Barta and Temple with polynomials for a Coulomb-plus-quadratic potential in a ball

(a) A particle in the unit ball, with ψ = 0 on the boundary, has H = −∇² + V with V = 4r² − 2/r (ħ²/2m = 1). E₀ is its lowest energy. Enclose E₀.
(b) As in (a), with V = 30r² − 2/r.

Bounds are rounded outwards (lower ones down, upper ones up), the second level without V is rounded down, and energy variances are rounded up. Gaps and percentages come from the rounded numbers as printed.

(a) The ground state has no node, so work among radial states. Here ∇²ψ = ψ″ + 2ψ′/r, with weight r².

If ψ > 0 inside, Barta's inequality gives E₀ ≥ inf U, where U = Hψ/ψ.

For ψ = (1 − r)(1 − r/2) = 1 − 3r/2 + r²/2, Hψ = 1/r − r + 4r² − 6r³ + 2r⁴, and
  r(2 − r)(U − 39/8) = 2 − 31r/4 + 39r²/8 + 8r³ − 4r⁴ = (r − 1/2)²[4r(1 − r) + 13/2] + (27/8)(r − 1/3)² ≥ 0
so E₀ ≥ 39/8 = 4.875.

Without V the second level of this sector is 4π² > 39. As for hydrogen, −(1/5)∇² − 2/r ≥ −1²/(1/5) = −5, which leaves 4/5 of the kinetic energy. As
  V + 2/r = 4r² ≥ 0
H's second level is E₁ ≥ 156/5 − 5 > 26 = ρ. If E₁ ≥ ρ, then (H − E₀)(H − ρ) ≥ 0, so a state of mean energy η < ρ and variance σ² gives Temple's bounds η − σ²/(ρ − η) ≤ E₀ ≤ η.

For ψ = 1 − 6r/5 + r³/5, (H − 6)ψ = 2/(5r) − 18/5 + 24r/5 + 18r²/5 − 6r³ + 4r⁵/5. Averaging over the normalized measure, ⟨rⁿ⟩ = 3/(n + 3). Then
  ‖ψ‖² = ⟨1 − 12r/5 + 36r²/25 + 2r³/5 − 12r⁴/25 + r⁶/25⟩ = 1 − 9/5 + 108/125 + 1/5 − 36/175 + 1/75 = 188/2625
  (ψ, (H − 6)ψ) = ⟨2/(5r) − 102/25 + 228r/25 − 52r²/25 − 276r³/25 + 204r⁴/25 + 38r⁵/25 − 54r⁶/25 + 4r⁸/25⟩ = 3/5 − 102/25 + 171/25 − 156/125 − 138/25 + 612/175 + 57/100 − 18/25 + 12/275 = −663/38500
  ‖(H − 6)ψ‖² = ⟨4/(25r²) − 72/(25r) + 84/5 − 792r/25 − 192r²/25 + 1944r³/25 − 44r⁴ − 1224r⁵/25 + 1092r⁶/25 + 144r⁷/25 − 48r⁸/5 + 16r¹⁰/25⟩ = 12/25 − 108/25 + 84/5 − 594/25 − 576/125 + 972/25 − 132/7 − 459/25 + 364/25 + 216/125 − 144/55 + 48/325 = 1811/25025
so η = 6 + (−663/38500)/(188/2625) = 47643/8272 and σ² = (1811/25025)/(188/2625) − (1989/8272)² < 0.953. Thus E₀ ≥ 47643/8272 − 0.953/(26 − 47643/8272) > 5.712.

So 5.712 ≤ E₀ ≤ 5.760, a gap of 0.47% of the kinetic energy (10.3). Numerically (uncertified) E₀ ≈ 5.7429. On the same scale the lower bounds 4.875 and 5.712 miss it by 8.4% and 0.30%, and the upper by 0.17%.

(b) For ψ = (1 − r)(1 − r/2) = 1 − 3r/2 + r²/2, Hψ = 1/r − r + 30r² − 45r³ + 15r⁴, and
  r(2 − r)(U − 15/2) = 2 − 13r + 15r²/2 + 60r³ − 30r⁴ = (r − 1/4)²[r(45 − 30r) + 255/8] + 1/128 + r/8 ≥ 0
so E₀ ≥ 15/2 = 7.5.

For ψ = (1 − r)(1 − r + r²/3) = 1 − 2r + 4r²/3 − r³/3, Hψ = 2/r − 4 + 4r/3 + 92r²/3 − 60r³ + 40r⁴ − 10r⁵, and
  r(3 − 3r + r²)(U − 26/3) = 6 − 32r + 24r² + 244r³/3 − 90r⁴ + 30r⁵ = (r − 1/3)²[30r(r − 7/6)² + (923/18 − 19r/2)] + (25/18)(r − 7/15)² ≥ 0
so E₀ ≥ 26/3 > 8.66.

As for hydrogen, −(1/5)∇² − 2/r ≥ −1²/(1/5) = −5, which leaves 4/5 of the kinetic energy. As
  V + 2/r = 30r² ≥ 0
H's second level is E₁ ≥ 156/5 − 5 > 26 = ρ.

For ψ = 1 − r − r²/2 + r³/2, (H − 12)ψ = −7 + 7r + 35r² − 36r³ − 15r⁴ + 15r⁵. Averaging over the normalized measure, ⟨rⁿ⟩ = 3/(n + 3). Then
  ‖ψ‖² = ⟨1 − 2r + 2r³ − 3r⁴/4 − r⁵/2 + r⁶/4⟩ = 1 − 3/2 + 1 − 9/28 − 3/16 + 1/12 = 25/336
  (ψ, (H − 12)ψ) = ⟨−7 + 14r + 63r²/2 − 78r³ + 7r⁴ + 131r⁵/2 − 51r⁶/2 − 15r⁷ + 15r⁸/2⟩ = −7 + 21/2 + 189/10 − 39 + 3 + 393/16 − 17/2 − 9/2 + 45/22 = 7/880
  ‖(H − 12)ψ‖² = ⟨49 − 98r − 441r² + 994r³ + 931r⁴ − 2940r⁵ + 456r⁶ + 2130r⁷ − 855r⁸ − 450r⁹ + 225r¹⁰⟩ = 49 − 147/2 − 1323/5 + 497 + 399 − 2205/2 + 152 + 639 − 2565/11 − 225/2 + 675/13 = 2347/1430
so η = 12 + (7/880)/(25/336) = 16647/1375 and σ² = (2347/1430)/(25/336) − (147/1375)² < 22.1. Thus E₀ ≥ 16647/1375 − 22.1/(26 − 16647/1375) > 10.51.

So 10.51 ≤ E₀ ≤ 12.11, a gap of 14% of the kinetic energy (11.8). Numerically (uncertified) E₀ ≈ 11.449. On the same scale the lower bounds 7.50, 8.66 and 10.51 miss it by 33%, 24% and 8.0%, and the upper by 5.6%.